Concavity in a coupling for a lattice exciton on a trigonal bipyramid

The bonds ⟨ij⟩ are 1–2, 1–3, 1–4, 1–5, 2–3, 2–4, 2–5, 3–4, 3–5. An electron hops with amplitude −t and a hole with −t′. They have energy U on the same site and V on bonded sites. Bound the lowest eigenvalue E(U) over the whole range given, and at its midpoint the ground-state mean O of dH/dU, which is the projector on sharing a site.
  (a) t = 1; t′ = 3; V = −2; −3 ≤ U ≤ −1
  (b) t = 2; t′ = 3; V = 0; −8 ≤ U ≤ −4
  (c) t = 1; t′ = 2; V = 0; −13 ≤ U ≤ −11

Bounds are rounded outwards (lower ones down, upper ones up). Percentages come from the rounded numbers as printed.

(a) Let ψ depend on the particles' sites, in the order named. No off-diagonal element is positive, so by Perron–Frobenius some ground state is nonnegative and has every symmetry. Up to the site permutations (1 2 3), (1 2) and (4 5), the amplitudes (with their weights) are ψ₁ on [1,1] (3), ψ₂ on [1,2] (6), ψ₃ on [1,4] (6), ψ₄ on [4,1] (6), ψ₅ on [4,4] (2), ψ₆ on [4,5] (2). The weight w counts the configurations that share an amplitude. H is symmetric for the squared norm Σ wψ², and ⟨H⟩ = Σ wψ(Hψ)/Σ wψ². On the amplitudes, H acts as
  (Hψ)₁ = Uψ₁ − 8ψ₂ − 6ψ₃ − 2ψ₄
  (Hψ)₂ = −4ψ₁ − 6ψ₂ − 6ψ₃ − 2ψ₄
  (Hψ)₃ = −3ψ₁ − 6ψ₂ − 4ψ₃ − ψ₅ − ψ₆
  (Hψ)₄ = −ψ₁ − 2ψ₂ − 8ψ₄ − 3ψ₅ − 3ψ₆
  (Hψ)₅ = −3ψ₃ − 9ψ₄ + Uψ₅
  (Hψ)₆ = −3ψ₃ − 9ψ₄

For any positive ψ, the lowest level is a weighted average of the entry-by-entry ratios Hψ/ψ, as the overlap of ψ with that nonnegative ground state shows. So the least ratio is a lower bound (Barta). Barta's bound at the two ends:
  at U = −3, ψ = (59, 56, 46, 44, 39, 32) gives Hψ = (−989, −936, −768, −736, −651, −534) and E ≥ −989/59 ≥ −16.77
  at U = −1, ψ = (51, 54, 44, 43, 34, 32) gives Hψ = (−833, −878, −719, −701, −553, −519) and E ≥ −719/44 ≥ −16.35
A minimum of linear functions is concave, so in between E lies above the chord through these bounds: E ≥ −16.14 + 0.21U.

The trial state (15, 15, 12, 12, 10, 9) gives
  E ≤ [−9720 − 22140 − 14544 − 14256 − 2880 − 2592 + (675 + 200)U]/(675 + 1350 + 864 + 864 + 200 + 162) = (−66132 + 875U)/4115,
so −16.560 ≤ E(−2) ≤ −16.49. The midpoint's ground state is a trial state at both ends, so E(midpoint ± s) ≤ E(midpoint) ± sO. Thus (−16.35 + 16.49) ≤ O ≤ (−16.49 + 16.77), or 0.140 ≤ O ≤ 0.280. Numerically (uncertified) E(−2) ≈ −16.499 and O ≈ 0.211, so the range is 66% of |O|.

(b) Now
  (Hψ)₁ = Uψ₁ − 10ψ₂ − 6ψ₃ − 4ψ₄
  (Hψ)₂ = −5ψ₁ − 5ψ₂ − 6ψ₃ − 4ψ₄
  (Hψ)₃ = −3ψ₁ − 6ψ₂ − 4ψ₃ − 2ψ₅ − 2ψ₆
  (Hψ)₄ = −2ψ₁ − 4ψ₂ − 6ψ₄ − 3ψ₅ − 3ψ₆
  (Hψ)₅ = −6ψ₃ − 9ψ₄ + Uψ₅
  (Hψ)₆ = −6ψ₃ − 9ψ₄

Barta's bound at the two ends:
  at U = −8, ψ = (60, 41, 34, 33, 40, 25) gives Hψ = (−1226, −841, −692, −677, −821, −501) and E ≥ −821/40 ≥ −20.53
  at U = −4, ψ = (54, 45, 37, 37, 37, 29) gives Hψ = (−1036, −865, −712, −708, −703, −555) and E ≥ −712/37 ≥ −19.25
The chord gives E ≥ −17.97 + 0.32U.

The trial state (13, 10, 8, 8, 9, 6) gives
  E ≤ [−7020 − 11700 − 7728 − 7632 − 2160 − 1440 + (507 + 162)U]/(507 + 600 + 384 + 384 + 162 + 72) = (−37680 + 669U)/2109,
so −19.890 ≤ E(−6) ≤ −19.76. The ends then give (−19.25 + 19.76)/2 ≤ O ≤ (−19.76 + 20.53)/2, or 0.255 ≤ O ≤ 0.385. Numerically E(−6) ≈ −19.773 and O ≈ 0.315, so the range is 41% of |O|.

(c) Now
  (Hψ)₁ = Uψ₁ − 6ψ₂ − 4ψ₃ − 2ψ₄
  (Hψ)₂ = −3ψ₁ − 3ψ₂ − 4ψ₃ − 2ψ₄
  (Hψ)₃ = −2ψ₁ − 4ψ₂ − 2ψ₃ − ψ₅ − ψ₆
  (Hψ)₄ = −ψ₁ − 2ψ₂ − 4ψ₄ − 2ψ₅ − 2ψ₆
  (Hψ)₅ = −3ψ₃ − 6ψ₄ + Uψ₅
  (Hψ)₆ = −3ψ₃ − 6ψ₄

Barta's bound at the two ends:
  at U = −13, ψ = (53, 18, 15, 14, 35, 8) gives Hψ = (−885, −301, −251, −231, −584, −129) and E ≥ −251/15 ≥ −16.74
  at U = −11, ψ = (45, 18, 15, 14, 30, 9) gives Hψ = (−691, −277, −231, −215, −459, −129) and E ≥ −77/5 = −15.4
The chord gives E ≥ −8.03 + 0.67U.

The trial state (14, 5, 4, 4, 9, 2) gives
  E ≤ [−2268 − 2430 − 1608 − 1488 − 648 − 144 + (588 + 162)U]/(588 + 150 + 96 + 96 + 162 + 8) = (−8586 + 750U)/1100,
so −16.070 ≤ E(−12) ≤ −15.98. The ends then give (−15.4 + 15.98) ≤ O ≤ (−15.98 + 16.74), or 0.580 ≤ O ≤ 0.760. Numerically E(−12) ≈ −15.996 and O ≈ 0.669, so the range is 27% of |O|.